A one-dimensional cluster ABC with contact forces

The real line holds one particle A of mass 1, one particle B of mass 9 and a fixed centre C. H = Σpᵢ²/2mᵢ + Σgᵢⱼδ(xᵢ − xⱼ) over three pairs (ħ = 1), where g(AB) = −1, g(AC) = −1 and g(BC) = −2. Is ABC stable, and where is the bottom E of its spectrum?

Decimal bounds, including those on the margin of stability, are rounded outwards (lower ones down, upper ones up). Percentages come from the printed bounds.

A pair of reduced mass μ has the cusp exp(−κ|x|), with κ = −μg: κ(AB) = 1 × 9/10 = 9/10, κ(AC) = 1 × 1 = 1 and κ(BC) = 2 × 9 = 18. So AB is bound at −½ × 9/10 × 1 = −9/20, AC is bound at −½ × 1 × 1 = −1/2 and BC is bound at −½ × 18 × 2 = −18.

Share each particle's kinetic energy equally among its attractive pairs (two for A, two for B), which then have reduced masses μ(AB) = 9/5, μ(AC) = 2 and μ(BC) = 18. That gives E ≥ −Σμg²/2 = −379/10 = −37.9000.

Barta: E is at least the least Hψ/ψ of any positive ψ. The product ψ of the three cusps cancels every δ, and decays in each gap at the rate a = Σκ of the pairs spanning it. With vᵢ = −∂ᵢ ln ψ/mᵢ, the three orderings up to reflection have
ordering | a | v | Hψ/ψ = −Σ½mv² | probability
ABC | 19/10, 19 | −19/10, −19/10, 0 | −361/200 − 3249/200 = −361/20 | 189/398
ACB | 19/10, 189/10 | −19/10, 0, 21/10 | −361/200 − 3969/200 = −433/20 | 95/199
BAC | 189/10, 19 | −21/10, −1/10, 0 | −3969/200 − 1/200 = −397/20 | 19/398
The least value, in ACB, proves E ≥ −433/20 = −21.6500. The probabilities go as 1/Πa, and averaging gives E ≤ −79021/3980 ≤ −19.8545.

The v need not be a gradient. Squaring ∂ᵢ + mᵢvᵢ proves E ≥ −max Σ½mv² whenever the separation speeds of two neighbours, before and after their exchange, add up to at least −2g: 2 for AB, 2 for AC and 4 for BC. The centre C keeps v = 0. The optimum rounds to this, with v reversed and negated in mirror images.
ordering | v | Σ½mv²
ABC | −2.03, −1.99, 0 | 19.8809
ACB | −1.86, 0, 2.01 | 19.91025
BAC | −2.1, −0.14, 0 | 19.8548
In ACB, for instance, AC has 1.86 + 0.14 = 2 with CAB and CB has 2.01 + 1.99 = 4 with ABC. Hence E ≥ −19.91025.

For an upper bound, let the rate in a gap depend freely on the two groups that it separates: a = 1.9 for A–BC, 18.6 for B–AC and 19.3 for C–AB.
ordering | probability, rounded to sum to 1 | v | Σ½mv² | contacts Σga
ABC | 0.4673 | −1.9, −29/15, 0 | 18.63 | −1.9 − 38.6 = −40.5
ACB | 0.4849 | −1.9, 0, 31/15 | 21.03 | −1.9 − 37.2 = −39.1
BAC | 0.0478 | −31/15, −0.7, 0 | 19.47 | −18.6 − 19.3 = −37.9
The unrounded entries give E ≤ −19.8680, and sums of 3, 8 and 24 such functions give −19.8750, −19.8829 and −19.8837 (0.58 s).

Against E ≤ −19.8837, relative gaps are 91% for shared kinetic energy, 8.9% for Barta and 0.053% for the unrounded v, whose bound is −19.8943 (10 ms). Uncertified, the optimum's multipliers (and the trial state) give probability 0.499 (0.493) to ACB, 0.452 (0.459) to ABC and 0.049 (0.048) to BAC, while ⟨δ⟩ is 1.84 (1.82) for AB, 1.85 (1.85) for AC and 18.05 (18.05) for BC.

Thresholds are −18 for A + BC, −1/2 for B + AC and −9/20 for C + AB. So ABC is stable, by at least 1.8837 and at most 1.8943, against A + BC.